An electron in a hexagonal nanocrystal with 8 facets

In nm, the crystal is cut out by z ≥ −1, z ≤ 1 and x − z ≤ 3, with their images under rotations by 60° about z. Bound the lowest eigenvalue λ of the continuum −∇² with hard walls, and the confinement energy 38.1λ/m meV for an effective mass of m = 0.25 electron masses.

Bounds are rounded outwards (lower ones down, upper ones up). Gaps, percentages and energies in meV come from the printed bounds.

facet | copies | corners | area | distance from (0, 0, 0) | copies×area/distance
z = −1 | 1 | (−2, −2√3/3, −1), (0, −4√3/3, −1), (2, −2√3/3, −1), (2, 2√3/3, −1), (0, 4√3/3, −1), (−2, 2√3/3, −1) | 8√3 | 1 | 8√3
z = 1 | 1 | (−4, −4√3/3, 1), (0, −8√3/3, 1), (4, −4√3/3, 1), (4, 4√3/3, 1), (0, 8√3/3, 1), (−4, 4√3/3, 1) | 32√3 | 1 | 32√3
x − z = 3 | 6 | (2, −2√3/3, −1), (2, 2√3/3, −1), (4, 4√3/3, 1), (4, −4√3/3, 1) | 4√6 | 3√2/2 | 16√3

The volume is 8√3/3 + 32√3/3 + 24√3 = 112√3/3, and a ball of that volume has a lower level (Faber–Krahn), so λ ≥ 1.591. A trial state that is constant on scaled copies of the surface gives λ ≤ π²Σ(area/distance)/(3×volume) ≈ π²×96.995/(3×64.663), at most 4.935.

The section at height z has the area S = 18√3 + 12√3 z + 2√3 z² for −1 ≤ z ≤ 1. By Faber–Krahn in the plane it costs at least V = (2.4048255…)²π/S, so the lowest level of −f″ + Vf is a lower bound. With each slab's least V, integrate −f″ + Vf = 3.05f downwards from f(1) = 0:

down to z | largest S | V ≥ | −f′/f
0.9 | 55.43 | 0.327 | 9.91
0.8 | 52.69 | 0.344 | 4.82
0.7 | 50.02 | 0.363 | 3.06
0.6 | 47.42 | 0.383 | 2.13
0.5 | 44.89 | 0.404 | 1.54
0.4 | 42.44 | 0.428 | 1.10
0.3 | 40.05 | 0.453 | 0.754
0.2 | 37.72 | 0.481 | 0.460
0.1 | 35.47 | 0.512 | 0.195
0 | 33.29 | 0.545 | −0.056
−0.1 | 31.18 | 0.582 | −0.307
−0.2 | 29.13 | 0.623 | −0.569
−0.3 | 27.16 | 0.668 | −0.858
−0.4 | 25.25 | 0.719 | −1.20
−0.5 | 23.42 | 0.775 | −1.62
−0.6 | 21.65 | 0.839 | −2.20
−0.7 | 19.95 | 0.910 | −3.11
−0.8 | 18.33 | 0.991 | −4.83
−0.9 | 16.77 | 1.08 | −9.80
−1 | 15.28 | 1.18 | −700

With no node, λ ≥ 3.05. Among states even under x → −x and y → −y, Liu's Crouzeix–Raviart bound (12639 faces) puts the first two levels above 2.79 and 4.5. Given the second, Lehmann–Goerisch turns each Ritz upper bound into a lower one, here with polynomials on 62 tetrahedra:

degree | functions | lower | upper | gap/upper | time
2 | 70 | 2.95 | 3.31 | 11% | 20 ms
3 | 248 | 3.1930 | 3.2029 | 0.31% | 40 ms
4 | 604 | 3.1990 | 3.2006 | 0.050% | 90 ms
6 | 2098 | 3.20002 | 3.20028 | 0.0081% | 0.5 s

With 3.20002 ≤ λ ≤ 3.20028, the energy is 487.683 to 487.723 meV, of which Faber–Krahn proves 50% and the slices 95%. The lowest level that is odd under x → −x lies in [4.2898, 4.2946], by the same method, so it is 166.04 to 166.82 meV higher.